Lowest energy at 10 flux quanta per cell in a rectangular lattice with plane group p2gg

A spinless charge in the infinite plane has H = (−i∇ − A)² + V, with

V = −0.4 C₁ + 0.3 C₂ + 0.3 C₃
C₁ = cos x cos y
C₂ = cos 2x
C₃ = sin 2x sin y

The coordinates are the phases bᵢ·r of the cell's reciprocal basis, so ∇² = ∂x² + 1.5∂y², with energies in units of ħ²b₁²/2m. Reciprocal vectors G = (h, j) have integer entries, and |G|² = h² + 1.5j². Lengths are in units of 1/b₁. The field B = curl A is uniform, and B times the cell's area is 2π × 10. Bound the bottom E₀ of the spectrum.

Bounds are rounded outwards (lower ones down, upper ones up) unless marked ≈, and the factors exp(−X/2) and √(1 − exp(−X)) below are rounded up. Percentages come from the printed numbers.

The cell's area is 4π²/√1.5, so B ≈ 1.949242003, and without V the Landau levels are (2n + 1)B. Term by term V ≥ −(0.4×1 + 0.3×1 + 0.3×1) = −1, and subdividing the cell proves V ≥ v = −0.48. Hence E₀ ≥ B + v ≥ 1.469. By the diamagnetic inequality, E₀ is also at least its value with no field, which plane waves put above −0.030. To mix the two, let K = (−i∇ − A)² ≥ B and write H = 0.9K + (0.1K + V). The bracket is at least the bottom of −0.1∇² + V, which plane waves put above −0.166. So E₀ ≥ 0.9B − 0.166 ≥ 1.588, better than either.

Let P project on the lowest Landau level. It turns a wave exp(iG·r) into exp(−X/2) times a unitary, with X = |G|²/2B. These are the waves of V and V²:

wave | G² | sum of coefficients' sizes ≤ | X | exp(−X/2) ≤
C₁ | 2.5 | 1 | 0.6413 | 0.726
C₂ | 4 | 1 | 1.026 | 0.599
C₃ | 5.5 | 1 | 1.411 | 0.494
C₄ = cos 2y | 6 | 1 | 1.54 | 0.464
C₅ = sin x sin 2y | 7 | 1 | 1.796 | 0.408
C₆ = cos 2x cos 2y | 10 | 1 | 2.565 | 0.278
C₇ = cos 3x cos y | 10.5 | 1 | 2.69 | 0.261
C₈ = sin 3x sin 2y | 15 | 1 | 3.848 | 0.147
C₉ = cos 4x | 16 | 1 | 4.10 | 0.129
C₁₀ = sin 4x sin y | 17.5 | 1 | 4.49 | 0.106
C₁₁ = cos 4x cos 2y | 22 | 1 | 5.64 | 0.060

So ‖PVP‖ ≤ 0.4×0.726 + 0.3×0.599 + 0.3×0.494 = 0.6183. Each wave leaks out of the level with amplitude √(1 − exp(−X)), so the squared coupling to higher levels is at most (0.4×0.689 + 0.3×0.801 + 0.3×0.87)² ≤ 0.604. It's also at most ‖PV²P‖, and
V² = 0.1075 − 0.12 C₁ + 0.04 C₂ + 0.0175 C₄ − 0.06 C₅ + 0.04 C₆ − 0.12 C₇ − 0.06 C₈ + 0.0225 C₉ + 0.09 C₁₀ + 0.0225 C₁₁
makes that at most 0.1075 + 0.12×0.726 + 0.04×0.599 + 0.0175×0.464 + 0.06×0.408 + 0.04×0.278 + 0.12×0.261 + 0.06×0.147 + 0.0225×0.129 + 0.09×0.106 + 0.0225×0.06 ≤ 0.317. The two blocks of H are at least B − 0.6183 ≥ 1.3309 and 3B + v ≥ 5.3677. The 2×2 matrix with that diagonal and squared coupling 0.317 gives E₀ ≥ 1.253, which is no improvement. From above, the level's Gaussian state damps each wave by exp(−X). Centred at (1/3, 11/6)π, where C₁ ≈ 0.433, C₂ ≈ −0.500 and C₃ ≈ −0.433, it gives E₀ ≤ 1.773.

The unitaries for (1, 0) and (0, 1) commute up to exp(±2πi × 1/10), so they reduce to 10×10 clock and shift matrices, times phases exp(iθ₁) and exp(iθ₂). Now let P keep N levels. At each θ, Ritz's method gives an upper bound. Any E < (2N + 1)B + v is a lower one if no eigenvalue falls below it on subtracting [PV²P − (PVP)²]/[(2N + 1)B + v − E] (Schur). The best state's energy is stationary in θ, so a grid of half-spacing δ misses it by at most ½Σ|V(G)|(|h| + |j|)²δ² ≈ 2.75δ², an allowance that the lower bounds include.

N | (2N + 1)B + v | E₀ ≥ | E₀ ≤ | width/(B − E₀) | allowance for θ | time
1 | 5.37 | 1.6939 | 1.7022 | 3.3% | 9.3×10⁻⁵ | 0.2 s
2 | 9.27 | 1.6978 | 1.7018 | 1.6% | 9.3×10⁻⁵ | 0.2 s
4 | 17.06 | 1.69870 | 1.69887 | 0.068% | 1.0×10⁻⁵ | 0.7 s
8 | 32.66 | 1.698725 | 1.698737 | 0.0048% | 1.0×10⁻⁵ | 2.3 s

So 1.698725 ≤ E₀ ≤ 1.698737, and the lattice lowers the energy by between 0.250505 and 0.250518. The lowest level's upper bound alone finds 99% of the proved 0.250505. At other fields:

flux quanta | B | E₀ | B − E₀
0 | 0 | [−0.030, −0.029] | [0.029, 0.030]
5 | 0.9746 | [0.799, 0.800] | [0.174, 0.176]
10 | 1.949242003 | [1.698725, 1.698737] | [0.250505, 0.250518]
20 | 3.8985 | [3.582, 3.583] | [0.315, 0.317]